Masses 1, 4, 4 and 10 with charges 3, 1, 1 and 1 in a 3D trap, at coupling 0.2

In the 3D continuum (ħ = 1), with no exchange symmetry imposed,
H = p₁²/2 + p₂²/8 + p₃²/8 + p₄²/20 + 3r₁²/2 + r₂²/2 + r₃²/2 + r₄²/2 + 0.6/r₁₂ + 0.6/r₁₃ + 0.6/r₁₄ + 0.2/r₂₃ + 0.2/r₂₄ + 0.2/r₃₄.
Bound the lowest energy E.

Final and intermediate bounds are rounded outwards (lower ones down, upper ones up), with their coefficients rounded in the safe direction. Gaps come from the printed bounds.

1. No repulsion. Dropping the positive repulsion leaves independent oscillators, so E ≥ (3/2)(√3 + 1/2 + 1/2 + √10/10) ≥ 4.572.

2. Tangents. By convexity in r², g/r ≥ 3g/(2d) − gr²/(2d³):
d = 1.4: 0.6/r₁₂ ≥ 0.6428 − 0.219r₁₂²/2
d = 1.4: 0.6/r₁₃ ≥ 0.6428 − 0.219r₁₃²/2
d = 1.3: 0.6/r₁₄ ≥ 0.6923 − 0.274r₁₄²/2
d = 1.4: 0.2/r₂₃ ≥ 0.2142 − 0.073r₂₃²/2
d = 1.3: 0.2/r₂₄ ≥ 0.2307 − 0.092r₂₄²/2
d = 1.3: 0.2/r₃₄ ≥ 0.2307 − 0.092r₃₄²/2
The potential is then at least 2.6535 + Σ Kᵢⱼrᵢ·rⱼ/2, with K = [2.288, 0.219, 0.219, 0.274; 0.219, 0.616, 0.073, 0.092; 0.219, 0.073, 0.616, 0.092; 0.274, 0.092, 0.092, 0.542].

3. A sum of squares. For symmetric B and the mass matrix M, Σ ‖(∇ⱼ + (Br)ⱼ)ψ‖²/(2mⱼ) ≥ 0 says that the kinetic energy plus r·BM⁻¹Br/2 is at least (3/2)Σ Bᵢᵢ/mᵢ. B = [1.5, 0.11, 0.11, 0.15; 0.11, 1.53, 0.08, 0.12; 0.11, 0.08, 1.53, 0.12; 0.15, 0.12, 0.12, 2.23] leaves
K − BM⁻¹B = [0.0297, 0.007925, 0.007925, 0.00895; 0.007925, 0.015635, −0.00174, 0.00044; 0.007925, −0.00174, 0.015635, 0.00044; 0.00895, 0.00044, 0.00044, 0.01501],
which is diagonally dominant, hence nonnegative. Dropping it, E ≥ 2.6535 + (3/2)(1.5 + 1.53/4 + 1.53/4 + 2.23/10) ≥ 6.385.

4. A Gaussian trial state. In exp(−r·Cr/20), ⟨pᵢ²⟩ = 0.15Cᵢᵢ, and each Cartesian component has the covariance 5C⁻¹. A component of rᵢⱼ has the variance σ² = 5(C⁻¹ᵢᵢ + C⁻¹ⱼⱼ − 2C⁻¹ᵢⱼ), and ⟨1/rᵢⱼ⟩ = √(2/π)/σ. Take C = [15, 1, 1, 2; 1, 15, 1, 1; 1, 1, 15, 1; 2, 1, 1, 21], whose leading minors are 15, 224, 3332, 68768, with C⁻¹ = [4676, −266, −266, −420; −266, 4633, −279, −182; −266, −279, 4633, −182; −420, −182, −182, 3332]/68768.
Kinetic energy: 0.075(15 + 15/4 + 15/4 + 21/10) = 1.845
Trap: (15/2)(3·4676 + 4633 + 4633 + 3332)/68768 ≤ 2.9039
Repulsion: √(27507.2/π)·(0.6/√9841 + 0.6/√9841 + 0.6/√8848 + 0.2/√9824 + 0.2/√8329 + 0.2/√8329) ≤ 2.3278
So E ≤ 1.845 + 2.9039 + 2.3278 ≤ 7.077.

Result: 6.385 ≤ E ≤ 7.077. The gap is 27.6% of the trial energy's rise above step 1, 2.505.

Second case. With no exchange symmetry imposed,
H = p₁²/2 + p₂²/8 + p₃²/8 + p₄²/20 + 3r₁²/2 + r₂²/2 + r₃²/2 + r₄²/2 + 1.5/r₁₂ + 1.5/r₁₃ + 1.5/r₁₄ + 0.5/r₂₃ + 0.5/r₂₄ + 0.5/r₃₄.

1. No repulsion. As in the last case.

2. Tangents. By convexity in r², g/r ≥ 3g/(2d) − gr²/(2d³):
d = 1.6: 1.5/r₁₂ ≥ 1.4062 − 0.367r₁₂²/2
d = 1.6: 1.5/r₁₃ ≥ 1.4062 − 0.367r₁₃²/2
d = 1.6: 1.5/r₁₄ ≥ 1.4062 − 0.367r₁₄²/2
d = 1.6: 0.5/r₂₃ ≥ 0.4687 − 0.123r₂₃²/2
d = 1.6: 0.5/r₂₄ ≥ 0.4687 − 0.123r₂₄²/2
d = 1.6: 0.5/r₃₄ ≥ 0.4687 − 0.123r₃₄²/2
The potential is then at least 5.6247 + Σ Kᵢⱼrᵢ·rⱼ/2, with K = [1.899, 0.367, 0.367, 0.367; 0.367, 0.387, 0.123, 0.123; 0.367, 0.123, 0.387, 0.123; 0.367, 0.123, 0.123, 0.387].

3. A sum of squares. B = [1.36, 0.22, 0.22, 0.23; 0.22, 1.13, 0.13, 0.15; 0.22, 0.13, 1.13, 0.15; 0.23, 0.15, 0.15, 1.77] leaves
K − BM⁻¹B = [0.01991, −0.00495, −0.00495, −0.00301; −0.00495, 0.0129, −0.0011, −0.0014; −0.00495, −0.0011, 0.0129, −0.0014; −0.00301, −0.0014, −0.0014, 0.00956],
which is diagonally dominant, hence nonnegative. Dropping it, E ≥ 5.6247 + (3/2)(1.36 + 1.13/4 + 1.13/4 + 1.77/10) ≥ 8.777.

4. A Gaussian trial state. Take C = [13, 2, 2, 3; 2, 11, 1, 2; 2, 1, 11, 2; 3, 2, 2, 14], whose leading minors are 13, 139, 1480, 19080, with C⁻¹ = [1600, −220, −220, −280; −220, 1819, −89, −200; −220, −89, 1819, −200; −280, −200, −200, 1480]/19080.
Kinetic energy: 0.075(13 + 11/4 + 11/4 + 14/10) = 1.4925
Trap: (15/2)(3·1600 + 1819 + 1819 + 1480)/19080 ≤ 3.8986
Repulsion: √(7632/π)·(1.5/√3859 + 1.5/√3859 + 1.5/√3640 + 0.5/√3816 + 0.5/√3699 + 0.5/√3699) ≤ 4.8151
So E ≤ 1.4925 + 3.8986 + 4.8151 ≤ 10.207.

Result: 8.777 ≤ E ≤ 10.207. The gap is 25.4% of the trial energy's rise above step 1, 5.635.

Third case. With no exchange symmetry imposed,
H = p₁²/2 + p₂²/8 + p₃²/8 + p₄²/20 + 3r₁²/2 + r₂²/2 + r₃²/2 + r₄²/2 + 3/r₁₂ + 3/r₁₃ + 3/r₁₄ + 1/r₂₃ + 1/r₂₄ + 1/r₃₄.

1. No repulsion. Dropping the positive repulsion leaves independent oscillators, so E ≥ (3/2)(√3 + 1/2 + 1/2 + √10/10) ≥ 4.57.

2. Tangents. By convexity in r², g/r ≥ 3g/(2d) − gr²/(2d³):
d = 1.93: 3/r₁₂ ≥ 2.331 − 0.418r₁₂²/2
d = 2: 3/r₁₃ ≥ 2.25 − 0.375r₁₃²/2
d = 1.9: 3/r₁₄ ≥ 2.368 − 0.438r₁₄²/2
d = 2: 1/r₂₃ ≥ 0.75 − 0.125r₂₃²/2
d = 2: 1/r₂₄ ≥ 0.75 − 0.125r₂₄²/2
d = 2: 1/r₃₄ ≥ 0.75 − 0.125r₃₄²/2
The potential is then at least 9.199 + Σ Kᵢⱼrᵢ·rⱼ/2, with K = [1.769, 0.418, 0.375, 0.438; 0.418, 0.332, 0.125, 0.125; 0.375, 0.125, 0.375, 0.125; 0.438, 0.125, 0.125, 0.312].

3. A sum of squares. B = [1.31, 0.26, 0.23, 0.29; 0.26, 1.01, 0.12, 0.11; 0.23, 0.12, 1.12, 0.13; 0.29, 0.11, 0.13, 1.47] leaves
K − BM⁻¹B = [0.014365, 0.00166, −0.00227, 0.000845; 0.00166, 0.004565, −0.00013, 0.001755; −0.00227, −0.00013, 0.00321, −0.00051; 0.000845, 0.001755, −0.00051, 0.00456],
which is diagonally dominant, hence nonnegative. Dropping it, E ≥ 9.199 + (3/2)(1.31 + 1.01/4 + 1.12/4 + 1.47/10) ≥ 12.18.

4. A Gaussian trial state. Take C = [12, 3, 3, 3; 3, 9, 0, 3; 3, 0, 9, 0; 3, 3, 0, 12], whose leading minors are 12, 99, 810, 8586, with C⁻¹ = [891, −243, −297, −162; −243, 1107, 81, −216; −297, 81, 1053, 54; −162, −216, 54, 810]/8586.
Kinetic energy: 0.075(12 + 9/4 + 9/4 + 12/10) ≤ 1.328
Trap: (15/2)(3·891 + 1107 + 1053 + 810)/8586 ≤ 4.930
Repulsion: √(3434.4/π)·(3/√2484 + 3/√2538 + 3/√2025 + 1/√1998 + 1/√2349 + 1/√1755) ≤ 8.375
So E ≤ 1.328 + 4.930 + 8.375 ≤ 14.64.

Result: 12.18 ≤ E ≤ 14.64. The gap is 24.4% of the trial energy's rise above step 1, 10.07.